Two bosons in a double well, in one dimension

Two bosons (ħ = m = 1) move in the continuum on the whole line, in the potential v(x) = −4 exp(−(x + 1)²/0.5625) − 5 exp(−(x − 1)²/0.5625). They have the Gaussian repulsion w(r) = 4 exp(−4r²). E is the lowest level, and E′ the second level.

Bounds, including those on v, orbital energies and Onsager's cost, are rounded outwards (lower ones down, upper ones up). Gaps come from the printed numbers.

Cutting the line at ±10 with Neumann conditions can only lower E, and v ≥ −0.001 outside. With one or two particles out there, their repulsion dropped and the rest bounded as below, the energy is at least −3.297 − 0.001 = −3.298 or −2 × 0.001 = −0.002. So a lower bound for |x| < 10 holds on the whole line, up to −3.298.

Inside the cuts, orbitals 1 to 4 have energies of at least −3.297, −2.475, −0.701, −0.008. Dropping w gives E ≥ −2 × 3.297 = −6.594.

Onsager: w is positive definite, so the two particles with countercharges 0.4 and 0.6 at −1 and 1 have energy ≥ 0, self-terms included. In place of their repulsion, v gains 0.4w(|x + 1|) + 0.6w(|x − 1|), at a cost of ½(2 + 0.4² + 0.6²)w(0) + 0.24w(2) ≤ 5.041. The new levels inside the cuts give E ≥ −2 × 1.966 − 5.041 = −8.973, worse than dropping w.

A preliminary trial state gives E ≤ −5.79. Bazley's inequality w ≥ P[P(w + c)⁻¹P]⁻¹P − c holds for any projection P and shift c > 0. If P keeps the orbital products with energy under the cutoff −5.79 + c, all others stay at or above −5.79, and a finite matrix gives the bound. For the orbitals (1,1) alone, ⟨w⟩ ≈ 1.865 would become 1/0.3045 − 2 ≈ 1.284 at c = 2. The cutoff −3.79 keeps (1,1), (1,2), (1,3) and (2,2), where 1/(w + 2) ≈ [[0.304, −0.055, 0.002, −0.020], [−0.055, 0.454, −0.034, 0.048], [0.002, −0.034, 0.370, −0.008], [−0.020, 0.048, −0.008, 0.318]]. From unrounded entries and orbital energies, H becomes [[−5.227, 0.395, 0.022, 0.151], [0.395, −5.471, 0.200, −0.315], [0.022, 0.200, −3.272, 0.040], [0.151, −0.315, 0.040, −3.746]], which gives −5.829. The best trial state's main configurations in the first eight orbitals have these uncertified weights.
orbitals | energy | in that matrix's lowest state | in the best trial state (hard-wall orbitals)
(1,2) | −3.297 − 2.475 = −5.772 | 0.6477 | 0.6947
(1,1) | −2 × 3.297 = −6.594 | 0.3217 | 0.2628
(2,2) | −2 × 2.475 = −4.950 | 0.0269 | 0.0322
(1,3) | −3.297 − 0.701 = −3.998 | 0.0037 | 0.0056
(3,3) | −2 × 0.701 = −1.402 | left out | 0.0014
(2,3) | −2.475 − 0.701 = −3.176 | left out | 0.0009
(1,4) | −3.297 − 0.008 = −3.305 | left out | 0.0003
all others | – | under 0.0005 | 0.0021

Rayleigh–Ritz with walls at ±10 gives upper bounds, and gaps are relative to w's effect, 0.792.
c | cutoff | Neumann states | lower | upper | gap | time
2 | −3.79 | 4 | −5.829 | −5.777 | 6.6% | 20 ms
3 | −2.79 | 11 | −5.816 | −5.783 | 4.2% | 30 ms
5 | −0.79 | 30 | −5.806 | −5.794 | 1.5% | 30 ms
10 | 4.21 | 190 | −5.8022 | −5.8001 | 0.27% | 60 ms
30 | 24.21 | 848 | −5.801634 | −5.801615 | 0.0024% | 0.75 s
At the fixed cutoff 4.21, c = 0.5 gives −5.82284, c = 5 gives −5.80388, c = 10 gives −5.80215 and c = 11 gives only the omitted states' 4.21 − 11 = −6.79. Altogether −5.801634 ≤ E ≤ −5.801615.

The same method encloses the other states.
state | bound without w (inside the cuts) | main orbitals and weight | lower | upper | minus E
second level | −5.772 | (1,1), 66% | −4.75887 | −4.75853 | [1.042745, 1.043104]
third level | −4.950 | (2,2), 76% | −3.60045 | −3.60027 | [2.201165, 2.201364]

Other repulsions give:
w | E | E′ − E
0.4 exp(−4r²) | [−6.41319, −6.41310] | [0.68585, 0.68597]
exp(−4r²) | [−6.18031, −6.17996] | [0.53443, 0.53496]
2 exp(−4r²) | [−5.93956, −5.93913] | [0.53053, 0.53206]
6 exp(−4r²) | [−5.75738, −5.75731] | [1.51101, 1.51288]